C₂¹¹⁺ at a bond length of 0.2, lowest σu state: a moment bootstrap for the energy, and which identities to add

An electron moves around two fixed nuclei on the z axis: A, of charge 6, at z = −0.1, and B, of charge 6, at z = 0.1. Its distances are a from A and b from B. E is the lowest level with angular momentum 0 about the z axis that is odd in z. In atomic units, without the constant Coulomb energy between A and B,
  H = −∇²/2 + V, with V = −6/a − 6/b.
A large variational calculation gives E ≈ −21.1897 (computed), and the continuum for this symmetry starts at 0. The task is to prove a lower bound without a basis set.

The configurations are |a − b| ≤ 0.2 ≤ a + b. Let c = (a² + b² − 0.04)/(2ab), the cosine of the angle between the directions to A and B. Also z = (a² − b²)/0.4. The lowest state is unique and has no nodes beyond those that its symmetry forces, so it is χ times a function of a and b that is symmetric in a and b, where χ = z. As ∇²χ = 0, ∇²(χf) = χΔf, where Δf = ∇²f + 2∇χ·∇f/χ. Then
  |∇a|² = 1, |∇b|² = 1, ∇a·∇b = c, Δa = 1/(5az) + 4/a, Δb = 4/b − 1/(5bz).

Let ψ be the lowest state, ⟨X⟩ the mean of X with weight |ψ|², and g = ∇ ln(ψ/χ). For any function f, ⟨f(H − E)⟩ = 0, which after integrating by parts reads
  ⟨f|g|²/2 + f(V − E) − Δf/4⟩ = 0.
For any vector field Y, integrating by parts gives
  ⟨Y·g + div Y/2⟩ = 0,
where div includes the weight |χ|², so that div(h∇v) = ∇h·∇v + hΔv. Here Y and ∇f must stay bounded near the charges, have no jumps, and grow at most like a power, so that no boundary term is left. The bootstrap keeps a few of these identities, forgets that they come from a wave function, and allows any probability distribution of the configuration and of g that satisfies them. The bound is the lowest energy of any allowed distribution. An identity that this distribution already satisfies can't improve it alone. One that it violates may not either, if other distributions tie with it. To prove a bound, add the identities with multipliers, so that f and Y become sums. Completing the square in g gives
  ⟨f(V − E) − Δf/4 + div Y/2 − |Y|²/(2f)⟩ ≤ 0, provided that f ≥ 0.
So if the function in these brackets is nowhere negative with E₀ in place of E, then (E − E₀)⟨f⟩ ≥ 0, and E ≥ E₀. “Proved” means that this was verified rigorously for all configurations by Bernstein subdivision. Proved bounds are rounded down, and the gaps and their percentages come from the bounds and E as printed. Limits are for ε → 0⁺, and a vanishing probability can still add to a mean that is large there. The distributions are rounded, so they meet even the kept identities only to within about 3% of their terms.

Each round scans a list of 16 simple identities for single additions, taking each f with its matching Y. It also looks for groups, by adding all the identities up to some degree and, if they gain, dropping the least useful in turn. It sets aside additions that gain too little, are numerically doubtful, or would bring more than 6 new identities or 17 in all. Of the rest it keeps the one with the largest estimate of ln(old gap/new gap)/(n + 1), even if another has a better bound. Here n is the number of identities added, and the gap is to the computed E. Any other additions shown are picked afterwards, and only if their bounds are worse and don't nearly tie. The tests on the distributions also come afterwards, and play no part in the choice.

Start with (1) and (2):
  (1) f = 1: ⟨|g|²⟩/2 − 6⟨1/a⟩ − 6⟨1/b⟩ − E = 0.
  (2) Y = ∇a + ∇b: ⟨∇a·g⟩ + ⟨∇b·g⟩ + ⟨1/(az)⟩/10 − ⟨1/(bz)⟩/10 + 2⟨1/a⟩ + 2⟨1/b⟩ = 0.
With f = 1 and Y = 6∇a + 6∇b, E ≥ −72 is proved, which leaves a gap of 51 to the computed E.
The allowed distribution with the lowest energy is about this one (computed), which no wave function has:
  probability 1 at a = 1/ε + 0.2, b = 1/ε (far away, on the axis, on the side of B), with g = −6∇a − 6∇b
  probability 24ε at a = 0.2 + ε, b = ε (at B), with g = −6∇a − 6∇b

Round 1. Some of the candidate identities, tested on this distribution with E = −72:
  (3) f = a³ + b³: ⟨(a³ + b³)|g|²⟩/2 − 3⟨a/z⟩/20 + 3⟨b/z⟩/20 − 9⟨a⟩/2 − 9⟨b⟩/2 − 6⟨a³/b⟩ − 6⟨a²⟩ − 6⟨b³/a⟩ − 6⟨b²⟩ − E⟨a³ + b³⟩ = 0.
    Here the left side tends to +∞.
  (4) Y = a³∇b + b³∇a: ⟨b³∇a·g⟩ + ⟨a³∇b·g⟩ − ⟨a³/(bz)⟩/10 + ⟨b³/(az)⟩/10 + 2⟨a³/b⟩ + 2⟨b³/a⟩ + 3⟨a²c⟩/2 + 3⟨b²c⟩/2 = 0.
    Here the left side tends to −∞.
  (5) Y = a³∇a + b³∇b: ⟨a³∇a·g⟩ + ⟨b³∇b·g⟩ + ⟨a²/z⟩/10 − ⟨b²/z⟩/10 + 7⟨a²⟩/2 + 7⟨b²⟩/2 = 0.
    Here the left side tends to −∞.
  (6) f = ab: ⟨ab|g|²⟩/2 + ⟨a/(bz)⟩/20 − ⟨b/(az)⟩/20 − ⟨a/b⟩ − ⟨b/a⟩ − 6⟨a⟩ − 6⟨b⟩ − ⟨c⟩/2 − E⟨ab⟩ = 0.
    Here the left side tends to +∞.
  (7) Y = ab∇a + ab∇b: ⟨ab∇a·g⟩ + ⟨ab∇b·g⟩ − ⟨a/z⟩/10 + ⟨b/z⟩/10 + ⟨a(5 + c)⟩/2 + ⟨b(5 + c)⟩/2 = 0.
    Here the left side tends to −∞.
  (8) f = a + b: ⟨(a + b)|g|²⟩/2 − ⟨1/(az)⟩/20 + ⟨1/(bz)⟩/20 − ⟨1/a⟩ − ⟨1/b⟩ − 12 − 6⟨a/b⟩ − 6⟨b/a⟩ − E⟨a + b⟩ = 0.
    Here the left side tends to +∞.
Adding identities to those kept so far would give (computed):
  (3), (4) and (5): E ≥ −29
  (6) and (7): E ≥ −31
  (8): E ≥ −27
Keep (8). With f = 1 + 1.4a + 1.4b and Y = 8.4∇a + 8.4∇b, E ≥ −27.4 is proved, which leaves a gap of 6.2.
The allowed distribution with the lowest energy is about this one (computed), which no wave function has:
  probability 1 at a = 0.396, b = 0.196 (on the axis, on the side of B), with g = −4.59∇a − 4.59∇b
  probability 3.9ε at a = 0.2 + ε, b = ε (at B), with g = −6.56∇a − 6.56∇b

Round 2. Some of the candidate identities, tested on this distribution with E = −27.4:
  (6) as above.
    Here the left side is 3.27 + 0.73 − 0.08 − 2.80 − 0.49 − 2.38 − 1.18 − 0.50 + 2.13 ≈ −1.30.
  (7) as above.
    Here the left side is −0.71 − 0.71 − 0.13 + 0.07 + 1.19 + 0.59 ≈ 0.30.
  (9) Y = a∇b + b∇a: ⟨b∇a·g⟩ + ⟨a∇b·g⟩ − ⟨a/(bz)⟩/10 + ⟨b/(az)⟩/10 + 2⟨a/b⟩ + 2⟨b/a⟩ + ⟨c⟩ = 0.
    Here the left side is −1.80 − 3.64 − 1.46 + 0.17 + 5.60 + 0.99 + 1.00 ≈ 0.86.
Adding identities to those kept so far would give (computed):
  (6) and (7): no gain (meaning under about 1% of what is left to gain)
  (9): E ≥ −24.7
Keep (9). With f = 1 + 2.3a + 2.3b and Y = (8.5 + 7.3b)∇a + (8.5 + 7.3a)∇b, E ≥ −24.8 is proved, which leaves a gap of 3.6.
The allowed distribution with the lowest energy is about this one (computed), which no wave function has:
  probability 0.87 at a = 0.413, b = 0.213 (on the axis, on the side of B), with g = −4.12∇a − 4.72∇b
  probability 0.13 at a = 0.15, b = 0.05 (between A and B, on the side of B), with g = −6.07∇a − 6.57∇b

Round 3. Some of the candidate identities, tested on this distribution with E = −24.8:
  (10) f = a² + b²: ⟨(a² + b²)|g|²⟩/2 − 5 − 6⟨a²/b⟩ − 6⟨a⟩ − 6⟨b²/a⟩ − 6⟨b⟩ − E⟨a² + b²⟩ = 0.
    Here the left side is 7.34 − 5.00 − 4.53 − 2.27 − 0.59 − 1.15 + 4.74 ≈ −1.46.
  (11) Y = a²∇b + b²∇a: ⟨b²∇a·g⟩ + ⟨a²∇b·g⟩ − ⟨a²/(bz)⟩/10 + ⟨b²/(az)⟩/10 + 2⟨a²/b⟩ + 2⟨b²/a⟩ + ⟨ac⟩ + ⟨bc⟩ = 0.
    Here the left side is −0.35 − 1.31 − 0.34 + 0.03 + 1.51 + 0.20 + 0.34 + 0.18 ≈ 0.26.
  (12) Y = a²∇a + b²∇b: ⟨a²∇a·g⟩ + ⟨b²∇b·g⟩ + ⟨a/z⟩/10 − ⟨b/z⟩/10 + 3⟨a⟩ + 3⟨b⟩ = 0.
    Here the left side is −1.31 − 0.35 + 0.15 − 0.07 + 1.14 + 0.58 ≈ 0.14.
  (3) as above.
    Here the left side is 2.72 − 0.23 + 0.11 − 1.70 − 0.86 − 1.78 − 0.91 − 0.12 − 0.24 + 1.74 ≈ −1.27.
  (5) as above.
    Here the left side is −0.542 − 0.074 + 0.053 − 0.013 + 0.530 + 0.139 ≈ 0.093.
  (6) as above.
    Here the left side is 2.99 + 0.66 − 0.12 − 2.08 − 0.49 − 2.27 − 1.15 − 0.37 + 1.92 ≈ −0.91.
  (7) as above.
    Here the left side is −0.68 − 0.68 − 0.15 + 0.07 + 1.12 + 0.57 ≈ 0.25.
Adding identities to those kept so far would give (computed):
  (3), (5), (10), (11) and (12): E ≥ −21.9
  (10), (11) and (12): E ≥ −24.5
  (6) and (7): no gain
Keep (3), (5), (10), (11) and (12). Leaving one of them out would give, for example (computed):
  (3), (10), (11) and (12) alone: E ≥ −22.2
  (3), (5), (10) and (11) alone: E ≥ −22.4
With f = 1 + 24.25a + 24.25b − 59a² − 59b² + 43a³ + 43b³ and Y = (30.2 + 32b − 170a² − 30b² + 200a³)∇a + (30.2 + 32a − 30a² − 170b² + 200b³)∇b, E ≥ −21.88 is proved, which leaves a gap of 0.69.
The allowed distribution with the lowest energy is left out, because once rounded it would make an addition that gains look useless.

Round 4. Some of the candidate identities:
  (13) Y = a²b∇b + ab²∇a: ⟨ab²∇a·g⟩ + ⟨a²b∇b·g⟩ − ⟨a²/z⟩/10 + ⟨b²/z⟩/10 + 5⟨a²⟩/2 + 5⟨b²⟩/2 + 2⟨abc⟩ = 0.
  (14) f = a²b + ab²: ⟨(a²b + ab²)|g|²⟩/2 + ⟨a²/(bz)⟩/20 + ⟨a/z⟩/10 − ⟨b²/(az)⟩/20 − ⟨b/z⟩/10 − ⟨a²/b⟩ − 5⟨a⟩/2 − ⟨b²/a⟩ − 5⟨b⟩/2 − 6⟨a²⟩ − 12⟨ab⟩ − ⟨ac⟩ − 6⟨b²⟩ − ⟨bc⟩ − E⟨a²b + ab²⟩ = 0.
  (15) Y = a²b∇a + ab²∇b: ⟨a²b∇a·g⟩ + ⟨ab²∇b·g⟩ + 6⟨ab⟩ + ⟨a²c⟩/2 + ⟨b²c⟩/2 = 0.
  (16) Y = a∇a + b∇b: ⟨a∇a·g⟩ + ⟨b∇b·g⟩ + 5 = 0.
Adding identities to those kept so far would give (computed):
  (13): E ≥ −21.73
  (7): E ≥ −21.71
  (13), (14) and (15): E ≥ −21.73
  (16): E ≥ −21.77
Keep (7). With f = 1 + 47.07a + 47.07b − 122.8a² − 122.8b² + 94a³ + 94b³ and Y = (53 + 77.4b − 440a² + 130ab − 170b² + 500a³)∇a + (53 + 77.4a − 170a² + 130ab − 440b² + 500b³)∇b, E ≥ −21.73 is proved, which leaves a gap of 0.54.
One more round was tried, but did not end in a better proved bound.

With 10 identities, the gap is 1.1% of the first one, and 2.5% of the binding energy.